Order of two Bloch levels at Γ in a square lattice with plane group p4

A particle in the infinite continuum has H = −∇² + V, with

V = −C₁ + C₂
C₁ = cos 2x + cos 2y
C₂ = cos(2x + y) + cos(x − 2y)

Lengths are in units of a/2π and energies of (2πħ/a)²/2m, for a square of side a. Reciprocal vectors G = (h, j) have integer entries, and |G|² = h² + j².

At Bloch vector k = (0, 0), sector A is even under (x, y) → (−y, x). Sector B is odd under (−y, x). Bound their lowest levels, E_A and E_B, and Δ = E_B − E_A.

Bounds are rounded outwards (lower ones down, upper ones up). Percentages, and bounds on Δ for this V, come from the printed numbers.

Term by term, V ≥ v = −(1×2 + 1×2) = −4.

Sector A has symmetrized waves of kinetic energy 0, 1, 2, …, of which nine are needed.

function | kinetic energy t | mean square
f₁ = 1 | 0 | 1
f₂ = cos x + cos y | 1 | 1
f₃ = cos 2x + cos 2y | 4 | 1
f₄ = cos(2x + y) + cos(x − 2y) | 5 | 1
f₅ = cos(2x − y) + cos(x + 2y) | 5 | 1
f₆ = cos 2x cos 2y | 8 | 1/4
f₇ = cos(3x − 2y) + cos(2x + 3y) | 13 | 1
f₈ = cos 4x + cos 4y | 16 | 1
f₉ = cos(4x + y) + cos(x − 4y) | 17 | 1

C₁f₁ = f₃
C₂f₁ = f₄
Vf₁ = −f₃ + f₄
C₁f₃ = f₁ + 2 f₆ + (1/2) f₈
C₂f₃ = (1/2) f₂ + (1/2) f₅ + (1/2) f₇ + (1/2) f₉
Vf₃ = −f₁ + 0.5 f₂ + 0.5 f₅ − 2 f₆ + 0.5 f₇ − 0.5 f₈ + 0.5 f₉

So f₁ has energy θ = 0, and squared couplings (after normalization) w₃ = 1² = 1 and w₄ = 1² = 1. Orthogonal to f₁ and f₃, H ≥ t + v ≥ 1 − 4 = −3. So E = −3.04 is a lower bound if the Schur complement of H − E on f₁ and f₃ is nonnegative. Each other function lowers that by at most the product of its couplings over t + v − E, which leaves [[a, b], [b, c]], with
a = 3.04 − 1/4.04 ≥ 2.792
c = 7.04 − 0.25/0.04 − 0.25/4.04 − 1/7.04 − 0.25/12.04 − 0.25/15.04 − 0.25/16.04 ≥ 0.533
b = −1
As a > 0 and ac ≥ b², E_A ≥ −3.04. From above, f₁ + u f₃ has energy (−2 u + 4 u²)/(1 + u²), and u = 0.24 gives E_A ≤ −0.23.

Sector B starts at t = 1, 2, 4, …, of which ten are needed.

function | t | mean square
g₁ = cos x − cos y | 1 | 1
g₂ = sin x sin y | 2 | 1/4
g₃ = cos 2x − cos 2y | 4 | 1
g₄ = cos(2x + y) − cos(x − 2y) | 5 | 1
g₅ = cos(2x − y) − cos(x + 2y) | 5 | 1
g₆ = sin 2x sin 2y | 8 | 1/4
g₇ = cos 3x − cos 3y | 9 | 1
g₈ = cos(3x + y) − cos(x − 3y) | 10 | 1
g₉ = cos(3x − y) − cos(x + 3y) | 10 | 1
g₁₀ = cos(3x + 2y) − cos(2x − 3y) | 13 | 1

C₁g₁ = (1/2) g₁ − (1/2) g₄ − (1/2) g₅ + (1/2) g₇
C₂g₁ = −g₂ − (1/2) g₃ + g₆ + (1/2) g₈
Vg₁ = −0.5 g₁ − g₂ − 0.5 g₃ + 0.5 g₄ + 0.5 g₅ + g₆ − 0.5 g₇ + 0.5 g₈
C₁g₂ = −g₂ − (1/4) g₈ + (1/4) g₉
C₂g₂ = −(1/4) g₁ − (1/4) g₅ + (1/4) g₇ − (1/4) g₁₀
Vg₂ = −0.25 g₁ + g₂ − 0.25 g₅ + 0.25 g₇ + 0.25 g₈ − 0.25 g₉ − 0.25 g₁₀

Here θ = 1 − 0.5 = 0.5, and w₂ = 1²/4 = 0.25, w₃ = 0.5² = 0.25, w₄ = 0.5² = 0.25, w₅ = 0.5² = 0.25, w₆ = 1²/4 = 0.25, w₇ = 0.5² = 0.25 and w₈ = 0.5² = 0.25. Keeping g₁ and g₂, with E = −0.51 below 4 − 4:
a = 1.01 − 0.25/0.51 − 0.5/1.51 − 0.25/4.51 − 0.25/5.51 − 0.25/6.51 ≥ 0.049
c = 0.8775 − 0.0625/1.51 − 0.0625/5.51 − 0.125/6.51 − 0.0625/9.51 ≥ 0.798
|b| = |−0.25 + 0.125/1.51 + 0.125/5.51 − 0.125/6.51| ≤ 0.164
As a > 0 and ac ≥ b², E_B ≥ −0.51. From above, g₁ + u g₂ has energy (0.5 − 0.5 u + 0.75 u²)/(1 + 0.25 u²), and u = 0.39 gives E_B ≤ 0.41.

So far −0.28 ≤ Δ ≤ 3.45, which leaves the order open. Now let P project on a sector's n functions of least kinetic energy, listed above or not. Ritz's upper bound ignores the rest. Schur's lower bound keeps the couplings to them, but lowers V to −4 among them. Aronszajn's lowers W = V + 4 ≥ 0 to WP(PWP)⁻¹PW, and also bounds the second level, which Temple's inequality needs.

sector | n | Ritz (upper) | Schur | Aronszajn | Temple | (upper − best lower)/splitting | time
A | 1 | 0.00 | −3.01 | −3.01 | no bound | 412% | 3 ms
A | 3 | 0.00 | −1.41 | −1.14 | no bound | 156% | 3 ms
A | 7 | −0.519 | −0.581 | −0.572 | −1.384 | 7.3% | 4 ms
A | 16 | −0.5572 | −0.5589 | −0.5588 | −0.6130 | 0.22% | 4 ms
A | 37 | −0.55858696 | −0.55858719 | −0.55858718 | −0.55860730 | 3.0×10⁻⁵% | 6 ms
B | 1 | 0.50 | −2.12 | −2.03 | no bound | 346% | 4 ms
B | 3 | 0.34 | −0.14 | −0.09 | −1.53 | 59% | 4 ms
B | 7 | 0.209 | 0.148 | 0.150 | 0.059 | 8.1% | 4 ms
B | 17 | 0.17262 | 0.17238 | 0.17238 | 0.17060 | 0.033% | 4 ms
B | 40 | 0.17241828 | 0.17241819 | 0.17241819 | 0.17241688 | 1.2×10⁻⁵% | 6 ms

Hence 0.73100515 ≤ Δ ≤ 0.73100546, and A is lower. Among all the levels at this k (uncertified), E_A is band 1 and E_B is band 3.

First-order perturbation theory gives Δ = 0.5. Second order gives 0 − 1/4 − 1/5 ≈ −0.450 for A, which is provably too high, by about 15% of |Δ|. For B it gives 0.5 − 0.25/1 − 0.25/3 − 0.5/4 − 0.25/7 − 0.25/8 − 0.25/9 ≈ −0.053, which is provably too low, by about 31% of |Δ|.

With λV in place of V, the two unrounded second-order sums predict Δ ≈ 1 − 0.5 λ − 0.1031 λ².

λ | predicted | certified Δ
−1 | 1.40 | [0.879, 0.880]
0.25 | 0.869 | [0.874, 0.875]
0.5 | 0.724 | [0.766, 0.767]
1 | 0.397 | [0.731, 0.732]
2 | −0.412 | [1.64, 1.65]
4 | −2.65 | [4.32, 4.33]